The magnetization curve of the spin-(½, 1, 1) Heisenberg branched chain

Each cell n ∈ ℤ has spins aₙ, bₙ and cₙ of lengths ½, 1 and 1 (ħ = 1), and

H = H₀ − h Sᶻ_total, with H₀ = Σₙ [aₙ·cₙ + cₙ·aₙ₊₁ + 2 aₙ·bₙ].

Bound M, the ground state's Sᶻ per cell, for h ≥ 0.

Bounds on energies, M and h are rounded outwards (lower ones down, upper ones up). Widths come from the printed bounds.

Let e(h) be the ground-state energy per cell. At h = 3.6, the translates of

K = a₂·c₂ + 0.25 c₁·a₂ + 0.75 c₂·a₃ + 2 a₂·b₂ − 2.75 aᶻ₂ − 0.85 aᶻ₃ − 3.6 bᶻ₂ − 3.6 cᶻ₂

add up to H. The lowest sectors of K begin at −7.954 for total Sᶻ = 0 (26 states), −8.076 for 1 (22), −8.157 for 2 (13) and −8.192 for 3 (5). So e(3.6) ≥ −8.192.

Below, L ≤ e comes in the same way from clusters of up to eight spins, with optimized weights. These are separate certificates, which are not printed, and L(3.6) = −8.15267 improves on the bound from K. A matrix-product state with ⟨H₀⟩ ≤ ε and magnetization m (both rounded safely) gives e ≤ U = ε − hm, rounded up. Reversing all spins shows that M ≥ 0 for h > 0. A ground state at h is a trial state at h′, so (h′ − h)M ≤ U(h) − L(h′), and the best h′ on each side gives the last column. A cluster certificate proves M = 2.5 for h > 5.001.

h | ε | m | U | L | proved M
0 | −2.7522 | 1.5 | −2.7522 | −2.7586 | within ±1.51
0.4 | −2.7522 | 1.5 | −3.3522 | −3.3539 | 1.484 to 1.501
0.8 | −2.75229 | 1.5 | −3.95229 | −3.9532 | 1.4959 to 1.5002
1.2 | −2.75229 | 1.5 | −4.55229 | −4.55294 | 1.4979 to 1.5002
1.6 | −2.75229 | 1.5 | −5.15229 | −5.15277 | 1.4988 to 1.5002
2 | −2.75229 | 1.5 | −5.75229 | −5.75266 | 1.49924 to 1.50024
2.4 | −2.75229 | 1.5 | −6.35229 | −6.35259 | 1.49945 to 1.50032
2.8 | −2.75229 | 1.5 | −6.95229 | −6.95256 | 1.49960 to 1.50048
3.2 | −2.75229 | 1.5 | −7.55229 | −7.55258 | 1.4997 to 1.5008
3.6 | −2.75229 | 1.5 | −8.15229 | −8.15267 | 1.4997 to 1.5015
4 | −2.75229 | 1.5 | −8.75229 | −8.75287 | 1.4998 to 1.5033
4.4 | −2.7522 | 1.5 | −9.3522 | −9.3536 | 1.49 to 1.80
4.8 | −0.2184 | 2.0501 | −10.0588 | −10.07 | 1.76 to 2.36
5.2 | 2 | 2.5 | −11 | −11 | 2.5

The trial energy −2.75229 − 1.5h exceeds L(0.4) by at most 0.00161 and L(4) by at most 0.00058, so 1.5 − 0.00161/(h − 0.4) ≤ M ≤ 1.5 + 0.00058/(4 − h) in between. For 1.1 ≤ h ≤ 3.3, this keeps M within 1.4977 to 1.5009, where 3/2 is 3/5 of saturation. The trial state at h = 0.8 has, averaged over n, ⟨aᶻₙ⟩ = −0.337, ⟨bᶻₙ⟩ = 0.878, ⟨cᶻₙ⟩ = 0.959, ⟨aₙ·cₙ⟩ = −0.527, ⟨cₙ·aₙ₊₁⟩ = −0.527 and ⟨aₙ·bₙ⟩ = −0.849.

At h = 2.4, the rows 1.2 and 3.6 give (−4.55294 + 6.35229)/1.2 ≤ M ≤ (−6.35229 + 8.15267)/1.2. That interval depends on the cluster (a run of sites in the order a₁, b₁, c₁, a₂, …) as follows. The row c₁…a₃ beats the −8.192 of K on the same cluster, because K has simple weights in place of the optimal ones.

best of up to three clusters of each length, by the sum of both L | L(1.2) | L(3.6) | M(2.4) | width, as a part of saturation | time
c₁…c₂ | −4.598 | −8.298 | 1.46 to 1.63 | 6.8% | 0.03 s
c₁…a₃ | −4.5585 | −8.158 | 1.4948 to 1.5048 | 0.40% | 0.06 s
a₁…c₂ | −4.5583 | −8.1576 | 1.4949 to 1.5045 | 0.38% | 0.2 s
c₁…c₃ | −4.55295 | −8.1536 | 1.4994 to 1.5011 | 0.068% | 0.3 s
first table (up to 8 spins) | −4.55294 | −8.15267 | 1.49945 to 1.50032 | 0.035% | 0.6 s

The rounded table can't prove an exactly flat plateau, but it limits how wide one can be. A state of magnetization M has ⟨H₀⟩ ≥ L + hM for every row of the first table. To be a ground state it must lie at or below every trial energy, which is possible only between the fields listed here for chosen values of M.

M | ⟨H₀⟩ ≥ | lowest h | highest h
1/2 | −2.7586 | 0 | (−2.75229 + 2.7586)/(1.5 − 0.5) ≤ 0.01
3/2 | −2.75256 | 0 | (−0.2184 + 2.75256)/(2.0501 − 1.5) ≤ 4.61